Moment bounds for a dimer of corner-sharing t₂g ions with five electrons

The cluster has six orbitals and five electrons, with model parameters in eV:
- ions A and B: orbitals xz, yz and xy at ε = 0; U = 5, J = 0.8
Each atom has Σ εᵢnᵢ + U Σ nᵢ↑nᵢ↓, plus Kanamori's (U − 5J/2)nᵢnⱼ − 2J Sᵢ·Sⱼ + J(c†ᵢ↑c†ᵢ↓cⱼ↓cⱼ↑ + h.c.) for each pair of its orbitals. The hopping −t Σσ (c†ᵢσ cⱼσ + h.c.) has t = 0.5 for A(xz)–B(xz) and A(yz)–B(yz).

E(S) is this finite model's lowest energy with total spin S, measured from 10.4 eV, the rounded minimum without hopping. Do high-degree operators on single atoms or bilinears between atoms give the better lower bound?

Bounds are rounded outwards (lower ones down, upper ones up, after a tiny safety margin that can shift even round values). Gaps and percentages come from the printed numbers.

Writing n(s) for n electrons with spin s, the interacting atoms have these lowest energies at and near their fillings:
- A and B: 1(1/2) at 0; 2(0) at 4.2; 2(1) at 2.6; 3(1/2) at 10.2; 3(3/2) at 7.8; 4(0) at 21.2; 4(1) at 19.6

Without hopping, a lowest state has 2(1) on A and 3(3/2) on B, at 2.6 + 7.8. With it, numerical eigenvectors give E(1/2) ≤ −0.3945, E(3/2) ≤ −0.4793 and E(5/2) ≤ −0.4999. For certified lower bounds we minimize ⟨H⟩ over symmetric moments that make ⟨X†Y⟩ positive semidefinite for X and Y in one list for the whole cluster, in a state annihilated by Σnᵢ − 5, by the total Sᶻ − S and S⁺, and by operators that lead to an impossible sector. The list always has 1, c, c† and the bilinears within each atom.

One route adds the bilinears between atoms, which gives the D, Q and G conditions. The other makes each interacting atom's density matrix positive, and adds the spin-½ parts of its cubic operators c†cc and quintic ones c†c†ccc, with adjoints, in which just one orbital, a hopping one, appears an odd number of times. For example, with A's orbitals numbered in order, the commutator of c₁↑ with that atom's energy is 5n₁↓c₁↑ + 2.6n₂↑c₁↑ + 3.4n₂↓c₁↑ − 0.8S⁻₂c₁↓ + 0.8c†₁↓c₂↓c₂↑ + 2.6n₃↑c₁↑ + 3.4n₃↓c₁↑ − 0.8S⁻₃c₁↓ + 0.8c†₁↓c₃↓c₃↑. Spin dressing adds Sᶻc↑ + S⁻c↓, with an ion's spin and another atom's hopping electron.

constraints | moments for each S | seconds | E(1/2) ≥ | E(3/2) ≥ | E(5/2) ≥ | gap/|E(3/2)|
atomic density matrices | 90, 90, 90 | 0.3 | −2.001 | −1.246 | −0.5001 | 160%
those + cubic | 160, 160, 160 | 0.6 | −0.875 | −0.828 | −0.5001 | 73%
those + cubic + quintic | 844, 844, 844 | 17 | −0.855 | −0.783 | −0.5001 | 63%
DQG | 70, 70, 70 | 0.3 | −0.971 | −0.897 | −0.5001 | 87%
DQG + atomic density matrices | 108, 108, 108 | 0.4 | −0.523 | −0.5234 | −0.5001 | 9.2%
both routes | 848, 848, 848 | 17 | −0.4609 | −0.5000 | −0.5001 | 4.3%
both + spin dressing | 928, 928, 928 | 23 | −0.4520 | −0.4990 | −0.5001 | 4.1%

For the quartet, which hopping takes down to −0.479 eV, DQG leaves 1.4 times the gap that the atomic route does. The trial states put the quartet 20.6 meV above the sextet, and the table proves at least 0.9 meV. These are some uncertified optimal moments for S = 3/2, each rounded on its own, where a hop is Σσ (c†c + h.c.).

mean of | first row | with cubic | DQG | last row | trial state, symmetrized
electrons in A(xz) | 0.750 | 0.750 | 0.754 | 0.750 | 0.750
electrons in A(xy) | 1.000 | 1.000 | 0.993 | 1.000 | 1.000
spin squared on A | 2.834 | 2.811 | 2.773 | 2.794 | 2.807
hop A(xz)–B(xz) | 1.311 | 0.940 | 0.476 | 0.659 | 0.623
spin product of A and B | −0.959 | −0.936 | −0.898 | −0.919 | −0.932

Scaling every hopping changes the comparison as follows, leaving out S = 5/2 (within 1 meV throughout).

S | factor | E(S) ≤ | with cubic | gap | DQG | gap
1/2 | 0.25 | −0.0565 | −0.188 | 233% | −0.672 | 1089%
1/2 | 0.5 | −0.1422 | −0.398 | 180% | −0.734 | 416%
1/2 | 2 | −1.1628 | −1.987 | 71% | −1.784 | 53%
1/2 | 4 | −3.9068 | −4.614 | 18% | −4.298 | 10%
3/2 | 0.25 | −0.0926 | −0.1827 | 97% | −0.666 | 619%
3/2 | 0.5 | −0.2035 | −0.383 | 88% | −0.713 | 250%
3/2 | 2 | −1.2464 | −1.840 | 48% | −1.541 | 24%
3/2 | 4 | −3.4740 | −4.145 | 19% | −3.603 | 3.7%